Free energy of the hard-core lattice gas on the square lattice with two types of bond

The infinite square lattice has a site at each integer (x,y). Sites that differ by (1,0) share a bond of type 1, and those that differ by (0,1) share a bond of type 2. Each site holds n = 0 or 1 particles. The Boltzmann weight has a factor (1 − nᵢnⱼ) for each bond of type 1 and 2^(nᵢnⱼ) for each bond of type 2. Bound κ = lim Z^(1/N), where Z sums these weights on a rectangle of N sites with free boundaries. The free energy per site is −kT ln κ.

Bounds are rounded outwards (lower ones down, upper ones up). Gaps and percentages come from the printed numbers.

Let λₙ and μₙ be the growth factors of Z per row on an open strip and on a cylinder, with rows of n sites along y. Building Z column by column instead uses a matrix S that is symmetric, because the weights are mirror symmetric. It is also positive semidefinite, by Schur's product theorem, since the matrix of weights along a bond of a row is. Rayleigh's principle for S, with half of a strip as trial vector, gives κ^(n−m) ≥ λₙ/λₘ for any m < n, and tr Sⁿ gives κⁿ ≤ μₙ (Calkin–Wilf).

Each growth factor is the top eigenvalue of a transfer matrix T. Rows equivalent under spatial symmetry form one class. Entry (i, j) sums the weights of all rows of class j that can follow one of class i. Rows that are forbidden, or that nothing can follow, are left out.

Strip of 1, on 0, 1: T = [1 1; 1 0], so λ₁ = (1 + √5)/2 ≈ 1.6180.
Strip of 2, on 00, 01, 11: T = [1 2 2; 1 1 0; 1 0 0] has the characteristic factor x³ − 2x² − 3x + 2, so λ₂ ≈ 2.8136.
Cylinder of 2, joined both ways round, on 00, 01, 11: T = [1 2 4; 1 1 0; 1 0 0] has the characteristic factor x³ − 2x² − 5x + 4, so μ₂ ≈ 3.1774.
Strip of 3, on 000, 001, 010, 011, 101, 111: T = [1 2 1 4 1 4; 1 1 1 2 0 0; 1 2 0 0 1 0; 1 1 0 0 0 0; 1 0 1 0 0 0; 1 0 0 0 0 0] maps (54, 29, 26, 17, 16, 11) to (266, 143, 128, 83, 80, 54), so 83/17 ≤ λ₃ ≤ 80/16. Numerically, λ₃ ≈ 4.9214.
Cylinder of 3, on 000, 001, 011, 111: T = [1 3 6 8; 1 2 2 0; 1 1 0 0; 1 0 0 0] maps (11, 5, 3, 2) to (60, 27, 16, 11), so 16/3 ≤ μ₃ ≤ 11/2. Numerically, μ₃ ≈ 5.4225.
Strip of 4, on 0000, 0001, 0010, 0011, 0101, 0110, 0111, 1001, 1011, 1111: T = [1 2 2 4 2 2 8 1 4 8; 1 1 2 2 1 2 4 0 0 0; 1 2 1 2 1 0 0 1 2 0; 1 1 1 2 0 0 0 0 0 0; 1 1 1 0 1 0 0 0 0 0; 1 2 0 0 0 0 0 1 0 0; 1 1 0 0 0 0 0 0 0 0; 1 0 2 0 0 2 0 0 0 0; 1 0 1 0 0 0 0 0 0 0; 1 0 0 0 0 0 0 0 0 0] maps (34, 18, 16, 10, 9, 9, 6, 10, 6, 4) to (292, 155, 137, 88, 77, 80, 52, 84, 50, 34), so 50/6 ≤ λ₄ ≤ 80/9. Numerically, λ₄ ≈ 8.6130.
Cylinder of 4, on 0000, 0001, 0011, 0101, 0111, 1111: T = [1 4 8 2 16 16; 1 3 4 1 4 0; 1 2 2 0 0 0; 1 2 0 1 0 0; 1 1 0 0 0 0; 1 0 0 0 0 0] maps (58, 26, 15, 13, 9, 6) to (548, 245, 140, 123, 84, 58), so 140/15 ≤ μ₄ ≤ 58/6. Numerically, μ₄ ≈ 9.4199.
Cylinder of 5, on 00000, 00001, 00011, 00101, 00111, 01011, 01111, 11111: T = [1 5 10 5 20 10 40 32; 1 4 6 3 8 4 8 0; 1 3 4 1 4 0 0 0; 1 3 2 2 0 2 0 0; 1 2 2 0 0 0 0 0; 1 2 0 1 0 0 0 0; 1 1 0 0 0 0 0 0; 1 0 0 0 0 0 0 0] maps (296, 131, 74, 63, 43, 38, 26, 18) to (4862, 2157, 1220, 1039, 706, 621, 427, 296), so 621/38 ≤ μ₅ ≤ 1039/63. Numerically, μ₅ ≈ 16.446.
Cylinder of 6, on 000000, 000001, 000011, 000101, 000111, 001001, 001011, 001111, 010101, 010111, 011011, 011111, 111111: T = [1 6 12 6 24 3 24 48 2 24 12 96 64; 1 5 8 4 12 2 12 16 1 8 4 16 0; 1 4 6 2 8 1 4 8 0 0 0 0 0; 1 4 4 3 4 1 4 0 1 4 0 0 0; 1 3 4 1 4 0 0 0 0 0 0 0 0; 1 4 4 2 0 2 8 0 0 0 4 0 0; 1 3 2 1 0 1 2 0 0 0 0 0 0; 1 2 2 0 0 0 0 0 0 0 0 0 0; 1 3 0 3 0 0 0 0 1 0 0 0 0; 1 2 0 1 0 0 0 0 0 0 0 0 0; 1 2 0 0 0 1 0 0 0 0 0 0 0; 1 1 0 0 0 0 0 0 0 0 0 0 0; 1 0 0 0 0 0 0 0 0 0 0 0 0] maps (263, 117, 66, 56, 38, 54, 32, 22, 28, 19, 19, 13, 9) to (7555, 3364, 1901, 1601, 1086, 1547, 920, 629, 810, 553, 551, 380, 263), so 1086/38 ≤ μ₆ ≤ 380/13. Numerically, μ₆ ≈ 28.758.

Each eigenvalue lies between a Rayleigh quotient and the largest ratio (Tv)ᵢ/vᵢ of a positive vector (Collatz–Wielandt), and what follows uses those enclosures unrounded, or the exact values. The table skips some odd n, takes the best m, and gives the least gap so far in ln κ over the estimated entropy, Δ ≈ 0.448 per site.
n | m | κ ≥ | κ ≤ | gap/Δ | time
2 | 1 | 1.7389 | 1.7826 | 5.5% | <0.01 s
3 | 2 | 1.7491 | 1.7569 | 0.99% | <0.01 s
4 | 3 | 1.7500 | 1.7520 | 0.25% | <0.01 s
5 | 4 | 1.75018 | 1.75070 | 0.066% | <0.01 s
6 | 5 | 1.75019 | 1.75036 | 0.022% | <0.01 s
8 | 7 | 1.750200 | 1.750218 | 0.0023% | <0.01 s
10 | 9 | 1.7502002 | 1.7502024 | 0.00028% | 0.01 s
12 | 11 | 1.75020021 | 1.75020051 | 3.8×10⁻⁵% | 0.03 s
14 | 13 | 1.750200214 | 1.750200256 | 5.4×10⁻⁶% | 0.2 s
15 | 14 | 1.750200214 | 1.750200231 | 2.2×10⁻⁶% | 0.3 s

In ln κ, the row n = 4 lies 0.026% of Δ below the best lower bound and 0.23% above the best upper one, whereas the naive λ₄^(1/4) = 1.713 lies 4.8% below the lower. Strips and cylinders with rows along x give 1.7461 ≤ κ ≤ 1.7506 up to n = 10.

Altogether 0.5597301893 ≤ ln κ ≤ 0.5597301992. Averaging each interaction independently, like Pauling, gives κ ≈ 2 × 5/4 × 3/4 = 1.8750, whose logarithm lies 15% of Δ above the upper bound.